A particle in a wavy disc with the harmonics 3, 4 and 6

A hard wall follows (ρ cos t, ρ sin t), with ρ = 1 + 0.05 cos 3t − 0.05 cos 4t + 0.05 cos 6t. Bound the lowest eigenvalue λ of the continuum −∇² inside.

Bounds, including those on the sums u and v, are rounded outwards (lower ones down, upper ones up). Percentages come from the printed bounds.

The area is 1.00375π, so Faber–Krahn gives λ ≥ 5.761. In polar coordinates, these two sums solve −∇²ψ = k²ψ exactly, for k = 2.4 and 2.49:

u = J₀(2.4r) + 0.31 J₃(2.4r) cos 3θ − 0.95 J₄(2.4r) cos 4θ + 0.06 J₅(2.4r) cos 5θ + 18 J₆(2.4r) cos 6θ
v = J₀(2.49r) + 0.04 J₁(2.49r) cos θ + 0.07 J₂(2.49r) cos 2θ + 0.15 J₃(2.49r) cos 3θ − 0.87 J₄(2.49r) cos 4θ + 0.5 J₅(2.49r) cos 5θ + 13 J₆(2.49r) cos 6θ

Along the part of the wall that symmetry doesn't repeat, with each term rounded to four decimals and left out if that gives zero:

t | r | u on the wall | v on the wall
0° | 1.050 | −0.0583 + 0.0683 − 0.0720 + 0.0012 + 0.0795 = 0.0187 | −0.1036 + 0.0187 + 0.0322 + 0.0357 − 0.0744 + 0.0119 + 0.0703 = −0.0092
15° | 1.010 | −0.0104 + 0.0444 − 0.0316 + 0.0003 = 0.0027 | −0.0562 + 0.0191 + 0.0272 + 0.0233 − 0.0328 + 0.0026 = −0.0168
30° | 0.975 | 0.0341 + 0.0280 − 0.0008 − 0.0526 = 0.0087 | −0.0118 + 0.0178 + 0.0152 + 0.0291 − 0.0074 − 0.0467 = −0.0038
45° | 1.015 | −0.0156 − 0.0448 + 0.0642 − 0.0007 = 0.0031 | −0.0615 + 0.0139 − 0.0235 + 0.0665 − 0.0072 = −0.0118
60° | 1.025 | −0.0283 − 0.0648 + 0.0332 + 0.0005 + 0.0695 = 0.0101 | −0.0740 + 0.0097 − 0.0159 − 0.0340 + 0.0344 + 0.0053 + 0.0616 = −0.0129
75° | 0.940 | 0.0799 − 0.0377 − 0.0247 + 0.0007 = 0.0182 | 0.0342 + 0.0055 − 0.0255 − 0.0198 − 0.0256 + 0.0070 = −0.0242
90° | 0.900 | 0.1327 − 0.0424 − 0.0335 = 0.0568 | 0.0877 − 0.0282 − 0.0442 − 0.0298 = −0.0145
105° | 1.010 | −0.0104 + 0.0444 − 0.0316 − 0.0010 = 0.0014 | −0.0562 − 0.0051 − 0.0272 + 0.0233 − 0.0328 − 0.0097 = −0.1077
120° | 1.125 | −0.1424 + 0.0788 + 0.0451 − 0.0008 + 0.1161 = 0.0968 | −0.1855 − 0.0082 − 0.0167 + 0.0409 + 0.0465 − 0.0080 + 0.1025 = −0.0285
135° | 1.085 | −0.0991 + 0.0518 + 0.0803 + 0.0010 = 0.0340 | −0.1436 − 0.0125 + 0.0270 + 0.0829 + 0.0097 = −0.0365
150° | 0.975 | 0.0341 + 0.0280 + 0.0008 − 0.0526 = 0.0103 | −0.0118 − 0.0178 + 0.0152 + 0.0291 + 0.0074 − 0.0467 = −0.0246
165° | 0.940 | 0.0799 − 0.0377 − 0.0247 − 0.0002 = 0.0173 | 0.0342 − 0.0206 + 0.0255 − 0.0198 − 0.0256 − 0.0019 = −0.0082
180° | 0.950 | 0.0664 − 0.0547 − 0.0512 − 0.0008 + 0.0455 = 0.0052 | 0.0206 − 0.0211 + 0.0298 − 0.0288 − 0.0533 − 0.0076 + 0.0404 = −0.0200

A fine grid with a bound on the second derivative proves u ≥ 0.0014 and v ≤ −0.0036 on the whole wall. As v(0) = 1, a nodal domain of v lies inside, so λ ≤ 2.49² = 6.2001. If u were negative somewhere inside, that nodal domain would have the level 2.4², and so by Faber–Krahn an area of at least 1.004π. The area 1.00375π is too small. So u is positive, and by Barta λ ≥ 2.4² = 5.76, which falls short of the first bound. Linear programs for the coefficients, which must leave a margin for the gaps in the grid, give:

highest order | lower | upper | gap/upper | time
0 | 4.52 | 7.21 | 37% | 0.2 s
1 | 4.75 | 7.18 | 34% | 0.4 s
2 | 4.76 | 6.69 | 29% | 0.4 s
4 | 5.35 | 6.48 | 17% | 0.5 s
7 | 5.78 | 6.14 | 5.9% | 0.7 s
11 | 5.87 | 6.05 | 3.0% | 1.0 s
17 | 5.928 | 5.989 | 1.0% | 1.4 s

The best lower bound, 5.928, beats Faber–Krahn by 2.9%.